Extended Bose–Hubbard model on the face-centred cubic lattice at fixed chemical potential: moment bootstrap

Each site of the infinite face-centred cubic lattice holds any number of bosons, n = b†b. A site has 12 neighbours.
H = −Σ_⟨ij⟩ (b_i†b_j + h.c.) + Σ_⟨ij⟩ n_i n_j + 8 Σ n_i(n_i − 1) − 15 Σ n_i.
Bound e, the lowest energy per site over all particle numbers.

Bounds and proved ranges are rounded outwards (lower ends down, upper ends up). Gaps come from the rounded bounds.

For a first lower bound, dropping (b_i − b_j)†(b_i − b_j) ≥ 0 and n_i n_j ≥ 0 from every bond leaves 8n(n − 1) − 27n on each site. For n = 0, 1, 2, … this convex function starts 0, −27, −38, −33, −12, so e ≥ −38.

Trial states give the upper bounds −15.57 from a mean-field product with ⟨n⟩ = 1.11 and |⟨b⟩| = 0.99; −15.63 from a product of clusters of 4 sites.

The bootstrap works with the moments of a large periodic lattice's ground state, which stays a ground state when averaged over the space group, complex conjugation and the global phase. Let 1 be a neighbour of site 0, and average over the choices. Then
e = −15⟨n⟩ + 8⟨b†²b²⟩ − 12⟨b₀†b₁⟩ + 6⟨n₀n₁⟩.
Minimizing this under constraints that the ground state obeys gives a lower bound. For any operators O, the matrix ⟨O†O′⟩ is positive (positivity), and ⟨[H, O]⟩ = 0 (stationarity). As no O can lower the energy, the matrix G(O, O′) = ½⟨O†[H, O′] + O′†[H, O]⟩ is positive too (stability). For example,
G(b, b) = 15⟨n⟩ − 16⟨b†²b²⟩ + 12⟨b₀†b₁⟩ − 12⟨n₀n₁⟩
G(b†, b†) = −15 + 29⟨n⟩ + 16⟨b†²b²⟩ − 12⟨b₀†b₁⟩ + 12⟨n₀n₁⟩
G(n, n) = 12⟨b₀†b₁⟩
G(b², b²) = 14⟨b†²b²⟩ − 32⟨b†³b³⟩ + 24⟨b₀†²b₀b₁⟩ − 24⟨b₀†²b₁†b₀²b₁⟩
G(b†b², b†b²) = −⟨b†²b²⟩ − 33⟨b†³b³⟩ − 16⟨b†⁴b⁴⟩ + 24⟨b₀†²b₀b₁⟩ − 12⟨b₀†²b₁†b₀²b₁⟩ + 12⟨b₀†³b₀²b₁⟩ − 12⟨b₀†³b₁†b₀³b₁⟩
G(b†², b†²) = −28 + 184⟨n⟩ + 178⟨b†²b²⟩ + 32⟨b†³b³⟩ − 48⟨b₀†b₁⟩ + 96⟨n₀n₁⟩ − 24⟨b₀†²b₀b₁⟩ + 24⟨b₀†²b₁†b₀²b₁⟩
G(b, b†b²) = −⟨b†²b²⟩ − 16⟨b†³b³⟩ + 12⟨b₀†²b₀b₁⟩ − 12⟨b₀†²b₁†b₀²b₁⟩

The first rung is positivity for the operators 1, b₀², b₀³, and b, b† and n on site 0 and its 12 neighbours. Later rungs add stationarity and stability, which grow with the moments in use, and these groups of operators with their adjoints (not counting any that the first rung has):
hops (24 operators): b_i†b_j, n_j on bonds at site 0
cubics (122 operators): b_i, n_i b_i, n_i b_j, b_i†b_j² on the hops' bonds
pairs (49 operators): b_i², b_i b_j there
quartics (73 operators): b_i†²b_i², b_i†²b_i b_j, n_i n_j there
integers: ⟨O†(n₀ − m)(n₀ − m − 1)O′⟩ is positive, for m = 0…3 and O of degree 2 or less
Each dual certificate is checked in interval arithmetic. Its residual is controlled by a priori bounds ⟨b†ᵏbᵏ⟩ ≤ 2.7, 4.6, 6.3, 7.4, … for k = 1, 2, …, which follow from G(bᵏ, bᵏ) ≥ 0.

Each row keeps the earlier constraints. Where there was a choice, the first column shows the gap that each candidate would leave, and the best was taken. Gaps to −15.63 are relative to the size of the best trial state's hopping energy, which is 11.8.
gap if added | added | moments | largest matrix | e ≥ | gap | seconds (other candidates excluded)
– | first rung | 11 | 14 | −21.88 | 53% | 0.02
– | stationarity and stability | 38 | 14 | −21.88 | 53% | 0.04
hops 11%, cubics 15%, pairs 53%, quartics 46%, integers 46% | hops | 176 | 38 | −16.88 | 11% | 0.2
cubics 6.4%, pairs 7.3%, quartics 5.7%, integers 10% | quartics | 429 | 111 | −16.30 | 5.7% | 2
cubics 5.0%, pairs 5.5%, integers 5.5% | cubics | 1442 | 111 | −16.22 | 5.0% | 22
pairs 5.0%, integers 5.0% | pairs | 1444 | 111 | −16.22 | 5.0% | 30
– | integers | 1444 | 111 | −16.21 | 4.9% | 32
The last rung has 31 stationarity equations. Its gap is 7.3% without stability, 7.1% without hops, 5.4% without quartics, 5.3% without cubics, 5.0% without pairs, 5.0% without integers and still 4.9% without stationarity.

Some optimal moments of the first and last rungs follow. They are uncertified, and quantities at an optimum use their unrounded values. Extremizing a moment on the last rung, with the energy held below the best trial state's, proves a range for it. A dash marks a first-rung moment that isn't in e, or a range that wasn't calculated.
moment | first rung | last rung | proved range
⟨n⟩ | 1.25 | 1.13 | 1.04 to 1.18
⟨b†²b²⟩ | 0.31 | 0.68 | 0.51 to 0.78
⟨b₀†b₁⟩ | 1.25 | 1.01 | 0.86 to 1.06
⟨n₀n₁⟩ | 1.562 | 1.226 | –
⟨b†³b³⟩ | – | 0.224 | –
At the last optimum, G(b, b†b²)² ≤ G(b, b) G(b†b², b†b²) reads 2.46² ≤ 3.38 × 5.05. The density is strictly between 1 and 2, which excludes a Mott insulator of integer filling. In all, −16.21 ≤ e ≤ −15.63. Fitted to the last rung's moments, the operator A ≈ b₀ + 0.63n₀b₀ − 0.11 Σ_j b_j + 0.0065n₀ Σ_j b_j − 0.032 Σ_j n_j b_j has ⟨A†A⟩ = 0.0015 before rounding, against 1.1 for its first term alone, so its square is a nearly tight constraint.

With stationarity, stability, hops, quartics and cubics added, at other chemical potentials:
coefficient of Σ n | e ≥ | trial state's e | ⟨n⟩
−7 | −8.42 | −7.93 | 0.73 to 0.88
−11 | −12.02 | −11.48 | 0.88 to 1.03
−19 | −21.01 | −20.38 | 1.18 to 1.33
−23 | −26.40 | −25.73 | 1.33 to 1.48